Sobolev's inequality for an ellipsoidal well

(a) A particle in three dimensions has H = −∇² − λv (ħ²/2m = 1), with v = s e^(−s) and s² = 2x² + 2xy + 3y² + yz + 2z². Enclose the coupling λ* above which it binds.
(b) As in (a), with s² = 2x² + 2xy + 3y² + yz + 4z².
(c) As in (a), with s² = 2x² + 2xy + 3y² + yz + 9z².

Bounds are rounded outwards (lower ones down, upper ones up). Their gap and ratio come from the rounded numbers as printed.

(a) Sobolev's inequality ∫|∇ψ|² ≥ 3(π/2)^(4/3)‖ψ‖₆² and Hölder's exclude binding while λ(∫v^(3/2))^(2/3) ≤ 3(π/2)^(4/3). The form s² has the matrix [[2, 1, 0], [1, 3, 1/2], [0, 1/2, 2]], with determinant 19/2 and trace 7. As ∫s²v^(3/2) ds = 35√6·√π/81, ∫v^(3/2) = 4π·(35√6·√π/81)/√(19/2) = 280√57·π^(3/2)/1539, and λ* ≥ 3(41553π/1254400)^(1/3) > 1.411.

For a trial function f(s), cut off far out, |∇s|² averages to a third of the trace. Here f = (1 − e^(−s/2))/s has ∫s²f′² ds = 1/4 and ∫s²vf² ds = 13/36, so λ* ≤ (7/3)·(1/4)/(13/36) = 21/13 < 1.616.

So 1.411 ≤ λ* ≤ 1.616, a gap of 13% of the upper bound. The bounds' ratio is 1.15, of which a factor 1.10 is the arithmetic over the geometric mean of the matrix's eigenvalues.

(b) The form s² has the matrix [[2, 1, 0], [1, 3, 1/2], [0, 1/2, 4]], with determinant 39/2 and trace 9. As ∫s²v^(3/2) ds = 35√6·√π/81, ∫v^(3/2) = 4π·(35√6·√π/81)/√(39/2) = 280√13·π^(3/2)/1053, and λ* ≥ 3(85293π/1254400)^(1/3) > 1.793.

Here f = (1 − e^(−s/2))/s has ∫s²f′² ds = 1/4 and ∫s²vf² ds = 13/36, so λ* ≤ 3·(1/4)/(13/36) = 27/13 < 2.077.

So 1.793 ≤ λ* ≤ 2.077, a gap of 14% of the upper bound. The bounds' ratio is 1.16, of which a factor 1.11 is the arithmetic over the geometric mean of the matrix's eigenvalues.

(c) The form s² has the matrix [[2, 1, 0], [1, 3, 1/2], [0, 1/2, 9]], with determinant 89/2 and trace 14. As ∫s²v^(3/2) ds = 35√6·√π/81, ∫v^(3/2) = 4π·(35√6·√π/81)/√(89/2) = 280√267·π^(3/2)/7209, and λ* ≥ 3(194643π/1254400)^(1/3) > 2.36.

Here f = (1 − e^(−s/2))/s has ∫s²f′² ds = 1/4 and ∫s²vf² ds = 13/36, so λ* ≤ (14/3)·(1/4)/(13/36) = 42/13 < 3.24.

So 2.36 ≤ λ* ≤ 3.24, a gap of 27% of the upper bound. The bounds' ratio is 1.37, of which a factor 1.32 is the arithmetic over the geometric mean of the matrix's eigenvalues.